Testing whether energies add for a linear rotor in an axial field

(a) A linear rotor has H = L² + V with V = 4 cos θ + cos²θ, in units of its rotational constant. E₀ is its lowest energy. The ground state has no node, so work among functions of θ alone. Here ∇²ψ = ψ″ + ψ′ cot θ, with weight sin θ. With c = cos θ ∈ [−1, 1], V = c² + 4c. Let e₁ and e₂ be the corresponding energies with V replaced by V₁ = 4c and by V₂ = c². Prove or refute the claim E₀ ≥ e₁ + e₂.
(b) As in (a), with V = 4 cos θ + 6 cos²θ (which becomes 6c² + 4c), V₁ = 6c² and V₂ = 4c.

Bounds are rounded outwards (lower ones down, upper ones up). Percentages and bounds on e₁ + e₂ come from the rounded numbers as printed.

(a) Adding the two Hamiltonians counts the kinetic energy twice, so the claim is not automatic. For real W(θ), integrating ‖ψ′ + Wψ‖² by parts gives H = A†A + U, with A = d/dθ + W and U = V + div W − W², where div W = W′ + W cot θ. As A†A ≥ 0, H ≥ inf U, and a number lies under U if the difference can be written with no negative term.

For V₁. Take ψ = 1 − 5c/3 + c², so that ψ′ = (5/3 − 2c) sin θ. Averaging over the normalized measure, ⟨cⁿ⁺²⟩/⟨cⁿ⟩ = (n + 1)/(n + 3) and odd moments vanish, so ⟨c²⟩ = 1/3 and ⟨c⁴⟩ = 1/5. Then
  norm = ⟨c⁴ − 10c³/3 + 43c²/9 − 10c/3 + 1⟩ = 1/5 + 43/27 + 1 = 377/135
  kinetic = ⟨−4c⁴ + 20c³/3 + 11c²/9 − 20c/3 + 25/9⟩ = −4/5 + 11/27 + 25/9 = 322/135
  potential = ⟨4c⁵ − 40c⁴/3 + 172c³/9 − 40c²/3 + 4c⟩ = −8/3 − 40/9 = −64/9
and e₁ ≤ (322/135 − 64/9)/(377/135) = −22/13 < −1.69.

For V₂. Take ψ = 1 − c²/6, so that ψ′ = (c/3) sin θ. Averaging over the normalized measure, ⟨cⁿ⁺²⟩/⟨cⁿ⟩ = (n + 1)/(n + 3) and odd moments vanish, so ⟨c²⟩ = 1/3, ⟨c⁴⟩ = 1/5 and ⟨c⁶⟩ = 1/7. Then
  norm = ⟨c⁴/36 − c²/3 + 1⟩ = 1/180 − 1/9 + 1 = 161/180
  kinetic = ⟨−c⁴/9 + c²/9⟩ = −1/45 + 1/27 = 2/135
  potential = ⟨c⁶/36 − c⁴/3 + c²⟩ = 1/252 − 1/15 + 1/3 = 341/1260
and e₂ ≤ (2/135 + 341/1260)/(161/180) = 1079/3381 < 0.32.

For V. With W = (bc + a) sin θ, U = b²c⁴ + 2abc³ + (a² − b² + 3b + 1)c² + (−2ab + 2a + 4)c − a² − b, and inf U is largest near a = −1.25 and b = −0.377. For W = (−3c/8 − 5/4) sin θ,
  div W = −9c²/8 − 5c/2 + 3/8 and W² = −9c⁴/64 − 15c³/16 − 91c²/64 + 15c/16 + 25/16
  U = 9c⁴/64 + 15c³/16 + 83c²/64 + 9c/16 − 19/16
  U + 81/64 = (c + 1/3)²(c + 1)(9c/64 + 45/64) + c²/64 ≥ 0
so E₀ ≥ −81/64 > −1.27.

So e₁ + e₂ ≤ −1.37 < −1.27 ≤ E₀, and the claim is true here. Numerically (uncertified) e₁ ≈ −1.705, e₂ ≈ 0.319 and E₀ ≈ −1.207, so the sum is off by 10% of the zero-point energy (1.79).

(b) For V₁. Take ψ = 1 − 2c²/3, so that ψ′ = (4c/3) sin θ. Averaging over the normalized measure, ⟨cⁿ⁺²⟩/⟨cⁿ⟩ = (n + 1)/(n + 3) and odd moments vanish, so ⟨c²⟩ = 1/3, ⟨c⁴⟩ = 1/5 and ⟨c⁶⟩ = 1/7. Then
  norm = ⟨4c⁴/9 − 4c²/3 + 1⟩ = 4/45 − 4/9 + 1 = 29/45
  kinetic = ⟨−16c⁴/9 + 16c²/9⟩ = −16/45 + 16/27 = 32/135
  potential = ⟨8c⁶/3 − 8c⁴ + 6c²⟩ = 8/21 − 8/5 + 2 = 82/105
and e₁ ≤ (32/135 + 82/105)/(29/45) = 962/609 < 1.58.

For V₂. Take ψ = 1 − c, so that ψ′ = sin θ. Averaging over the normalized measure, ⟨cⁿ⁺²⟩/⟨cⁿ⟩ = (n + 1)/(n + 3) and odd moments vanish, so ⟨c²⟩ = 1/3. Then
  norm = ⟨c² − 2c + 1⟩ = 1/3 + 1 = 4/3
  kinetic = ⟨−c² + 1⟩ = −1/3 + 1 = 2/3
  potential = ⟨4c³ − 8c² + 4c⟩ = −8/3
and e₂ ≤ (2/3 − 8/3)/(4/3) = −3/2 = −1.5.

For V. With W = (bc + a) sin θ, U = b²c⁴ + 2abc³ + (a² − b² + 3b + 6)c² + (−2ab + 2a + 4)c − a² − b, and inf U is largest near a = −0.860 and b = −1.42. For W = (−4c/3 − 5/6) sin θ,
  div W = −4c² − 5c/3 + 4/3 and W² = −16c⁴/9 − 20c³/9 + 13c²/12 + 20c/9 + 25/36
  U = 16c⁴/9 + 20c³/9 + 11c²/12 + c/9 + 23/36
  U − 5/8 = 16c⁴/9 + 20c³/9 + 11c²/12 + c/9 + 1/72 = (16/9)c²(c + 5/8)² + (2/9)(c + 1/4)² ≥ 0
so E₀ ≥ 5/8 > 0.62.

So e₁ + e₂ ≤ 0.08 < 0.62 ≤ E₀, and the claim is true here. Numerically (uncertified) e₁ ≈ 1.571, e₂ ≈ −1.705 and E₀ ≈ 0.754, so the sum is off by 63% of the zero-point energy (1.42).